Do the charges −1, −1.1 and 1.1 bind at masses 1, 0.9 and ∞?

In the 3D continuum (ħ = 1), three particles with masses 1, 0.9 and ∞ and charges −1, −1.1 and 1.1 have
H = p₁²/2 + 5p₂²/9 + 1.1/r₁₂ − 1.1/r₁₃ − 1.21/r₂₃.
E is the bottom of the spectrum, with particle 3 fixed.

Final and intermediate bounds are rounded outwards (lower ones down, upper ones up), with their coefficients rounded in the safe direction. Percentages come from the printed numbers.

1. The threshold. The atom 13 has reduced mass 1 and energy −0.605 and the atom 23 has reduced mass 0.9 and energy −0.658845, so binding means E < −0.658845.

2. One exponential. Any state's mean energy bounds E from above. Put r₁₂ = x + y, r₁₃ = x + z, r₂₃ = y + z, with volume r₁₂r₁₃r₂₃ dx dy dz. For the weight exp(−αx − βy − γz), let Π = αβγ. In units of 1/Π³, the overlap (the integral of 1) is 2(α + β + γ)(αβ + αγ + βγ) − 4Π, and the integral of 1/r₁₂ is 2α²β² + (α + β + γ)Π. By parts, ψ = e^(−F) has ⟨p²⟩ = ⟨∇²F⟩/2. Between two exponentials with exponents a, b and a′, b′ at a particle, its p² gives (a + b)(a′ + b′) − (ab′ + a′b)(1 − cos θ), with θ the angle there, and the integral of 1 − cos θ₁ is 4α²(β + γ). Take ψ = exp(r₁₂/2 − 2r₁₃ − 2r₂₃).
ψ² has (α, β, γ) = (3, 3, 8), Π = 72 and overlap 2·14·57 − 4·72 = 1308. 1/r₁₂ gives 2·9² + 1008 = 1170, 1/r₁₃ gives 2·24² + 1008 = 2160 and 1/r₂₃ gives 2·24² + 1008 = 2160.
Then p₁² gives −(1/2)·1170 + 2·2160 = 3735 and p₂² gives −(1/2)·1170 + 2·2160 = 3735. The kinetic energy is (1/2)·3735 + (5/9)·3735 = 7885/2 and the net attraction is −1.1·1170 + 1.1·2160 + 1.21·2160 = 3702.6.
Multiplying the exponents by λ gives ⟨H⟩ ≤ 3.0142λ² − 2.8307λ. At λ ≈ 0.4696, E ≤ −2.8307²/(4·3.0142) ≤ −0.6645. That is 0.86% below −0.658845.

3. Two exponentials. Take ψ = φ + 2χ/3, with φ = exp(r₁₂ − 7r₁₃ − 4r₂₃) and χ = exp(r₁₂ − 3r₁₃ − 7r₂₃).
φ² has (α, β, γ) = (12, 6, 22), Π = 1584 and overlap 2·40·468 − 4·1584 = 31104. 1/r₁₂ gives 2·72² + 63360 = 73728, 1/r₁₃ gives 2·264² + 63360 = 202752 and 1/r₂₃ gives 2·132² + 63360 = 98208.
Then p₁² gives −73728 + 7·202752 = 1345536 and p₂² gives −73728 + 4·98208 = 319104. The kinetic energy is (1/2)·1345536 + (5/9)·319104 = 850048 and the net attraction is −1.1·73728 + 1.1·202752 + 1.21·98208 = 260758.08.
φχ has (α, β, γ) = (8, 9, 21), Π = 1512 and overlap 2·38·429 − 4·1512 = 26556. 1/r₁₂ gives 2·72² + 57456 = 67824, 1/r₁₃ gives 2·168² + 57456 = 113904 and 1/r₂₃ gives 2·189² + 57456 = 128898. The three 1 − cos θ give 7680, 9396 and 29988.
Then p₁² gives 12·26556 + 10·7680 = 395472 and p₂² gives 18·26556 + 11·9396 = 581364. The kinetic energy is (1/2)·395472 + (5/9)·581364 = 520716 and the net attraction is −1.1·67824 + 1.1·113904 + 1.21·128898 = 206654.58.
χ² has (α, β, γ) = (4, 12, 20), Π = 960 and overlap 2·36·368 − 4·960 = 22656. 1/r₁₂ gives 2·48² + 34560 = 39168, 1/r₁₃ gives 2·80² + 34560 = 47360 and 1/r₂₃ gives 2·240² + 34560 = 149760.
Then p₁² gives −39168 + 3·47360 = 102912 and p₂² gives −39168 + 7·149760 = 1009152. The kinetic energy is (1/2)·102912 + (5/9)·1009152 = 612096 and the net attraction is −1.1·39168 + 1.1·47360 + 1.21·149760 = 190220.8.
Relative to φ², the other two have the weights (4/3)·(22/21)³ ≈ 1.533024 and (4/9)·(33/20)³ = 1.9965. The sums are about 117048 for the norm, 2870370 for the kinetic energy and 957340 for the attraction.
Multiplying the exponents by λ gives ⟨H⟩ ≤ 24.524λ² − 8.1790λ. At λ ≈ 0.1668, E ≤ −8.1790²/(4·24.524) ≤ −0.6819.

4. Bazley's lower bound. Without 1.1/r₁₂ the ground state is exp(−1.1r₁₃ − 1.089r₂₃), at −0.605 − 0.658845 = −1.263845, and the next level is 0.45375 higher. The bare ground state has ⟨r₁₂⟩ = 3/2.2 + 3/2.178 − (3·1.1² + 7·1.1·1.089 + 3·1.089²)/(2·2.189³) ≤ 1.999, so by Cauchy–Schwarz 1.1/r₁₂ is at least 1.1/1.999 times its projector. That lifts this one state and leaves the next level where it is.
E ≥ −1.263845 + min(1.1/1.999, 0.45375) ≥ −0.8101.

Result: −0.8101 ≤ E ≤ −0.6819. The system is bound by at least 0.6819 − 0.658845 ≥ 0.0230, or about 3.5% of the atom's binding energy. A large basis gives −0.6873 (uncertified), so the proof finds about 81% of the binding.
Step 3's state has ⟨1/r₁₂⟩ ≤ 0.365, ⟨1/r₁₃⟩ ≈ 0.673 and ⟨1/r₂₃⟩ ≈ 0.848. So it stays below −0.658845 while the coefficient of 1/r₁₂ is under 1.1 + 0.0230/0.365 ≥ 1.163.

Second case. Three particles with masses 1, 0.9 and ∞ and charges −1, −1 and 1.2 have
H = p₁²/2 + 5p₂²/9 + 1/r₁₂ − 1.2/r₁₃ − 1.2/r₂₃.

1. The threshold. The atom 13 has reduced mass 1 and energy −0.72 and the atom 23 has reduced mass 0.9 and energy −0.648, so binding means E < −0.72. Far away, particle 2 feels −1/(5r), which guarantees some binding but not how much.

2. One exponential. Take ψ = exp(r₁₂/2 − 5r₁₃/2 − 2r₂₃).
ψ² has (α, β, γ) = (4, 3, 9), Π = 108 and overlap 2·16·75 − 4·108 = 1968. 1/r₁₂ gives 2·12² + 1728 = 2016, 1/r₁₃ gives 2·36² + 1728 = 4320 and 1/r₂₃ gives 2·27² + 1728 = 3186.
Then p₁² gives −(1/2)·2016 + (5/2)·4320 = 9792 and p₂² gives −(1/2)·2016 + 2·3186 = 5364. The kinetic energy is (1/2)·9792 + (5/9)·5364 = 7876 and the net attraction is −2016 + 1.2·4320 + 1.2·3186 = 6991.2.
Multiplying the exponents by λ gives ⟨H⟩ ≤ 4.0021λ² − 3.5524λ. At λ ≈ 0.4438, E ≤ −3.5524²/(4·4.0021) ≤ −0.7883. That is 9.5% below −0.72.

3. Two exponentials. Take ψ = φ + 0.9χ, with φ = exp(r₁₂ − 8r₁₃ − 4r₂₃) and χ = exp(r₁₂ − 5r₁₃ − 8r₂₃).
φ² has (α, β, γ) = (14, 6, 24), Π = 2016 and overlap 2·44·564 − 4·2016 = 41568. 1/r₁₂ gives 2·84² + 88704 = 102816, 1/r₁₃ gives 2·336² + 88704 = 314496 and 1/r₂₃ gives 2·144² + 88704 = 130176.
Then p₁² gives −102816 + 8·314496 = 2413152 and p₂² gives −102816 + 4·130176 = 417888. The kinetic energy is (1/2)·2413152 + (5/9)·417888 = 1438736 and the net attraction is −102816 + 1.2·314496 + 1.2·130176 = 430790.4.
φχ has (α, β, γ) = (11, 10, 25), Π = 2750 and overlap 2·46·635 − 4·2750 = 47420. 1/r₁₂ gives 2·110² + 126500 = 150700, 1/r₁₃ gives 2·275² + 126500 = 277750 and 1/r₂₃ gives 2·250² + 126500 = 251500. The three 1 − cos θ give 16940, 14400 and 52500.
Then p₁² gives 28·47420 + 13·16940 = 1547980 and p₂² gives 21·47420 + 12·14400 = 1168620. The kinetic energy is (1/2)·1547980 + (5/9)·1168620 = 4269670/3 and the net attraction is −150700 + 1.2·277750 + 1.2·251500 = 484400.
χ² has (α, β, γ) = (8, 14, 26), Π = 2912 and overlap 2·48·684 − 4·2912 = 54016. 1/r₁₂ gives 2·112² + 139776 = 164864, 1/r₁₃ gives 2·208² + 139776 = 226304 and 1/r₂₃ gives 2·364² + 139776 = 404768.
Then p₁² gives −164864 + 5·226304 = 966656 and p₂² gives −164864 + 8·404768 = 3073280. The kinetic energy is (1/2)·966656 + (5/9)·3073280 = 19716352/9 and the net attraction is −164864 + 1.2·226304 + 1.2·404768 = 592422.4.
Relative to φ², the other two have the weights 1.8·(1008/1375)³ ≈ 0.7091629 and 0.81·(9/13)³ ≈ 0.2687711. The sums are about 89714.4 for the norm, 3036830 for the kinetic energy and 933535 for the attraction.
Multiplying the exponents by λ gives ⟨H⟩ ≤ 33.850λ² − 10.405λ. At λ ≈ 0.1537, E ≤ −10.405²/(4·33.850) ≤ −0.7995.

4. Bazley's lower bound. Without 1/r₁₂ the ground state is exp(−1.2r₁₃ − 1.08r₂₃), at −0.72 − 0.648 = −1.368, and the next level is 0.486 higher. The bare ground state has ⟨r₁₂⟩ = 3/2.4 + 3/2.16 − (3·1.2² + 7·1.2·1.08 + 3·1.08²)/(2·2.28³) ≤ 1.927, so by Cauchy–Schwarz 1/r₁₂ is at least 1/1.927 times its projector.
E ≥ −1.368 + min(1/1.927, 0.486) = −0.882.

Result: −0.882 ≤ E ≤ −0.7995. The system is bound by at least 0.7995 − 0.72 = 0.0795, or about 11.0% of the atom's binding energy. A large basis gives −0.8044 (uncertified), so the proof finds about 94% of the binding.
Step 3's state has ⟨1/r₁₂⟩ ≤ 0.436, ⟨1/r₁₃⟩ ≈ 0.980 and ⟨1/r₂₃⟩ ≈ 0.715. So it stays below −0.72 while the coefficient of 1/r₁₂ is under 1 + 0.0795/0.436 ≥ 1.18.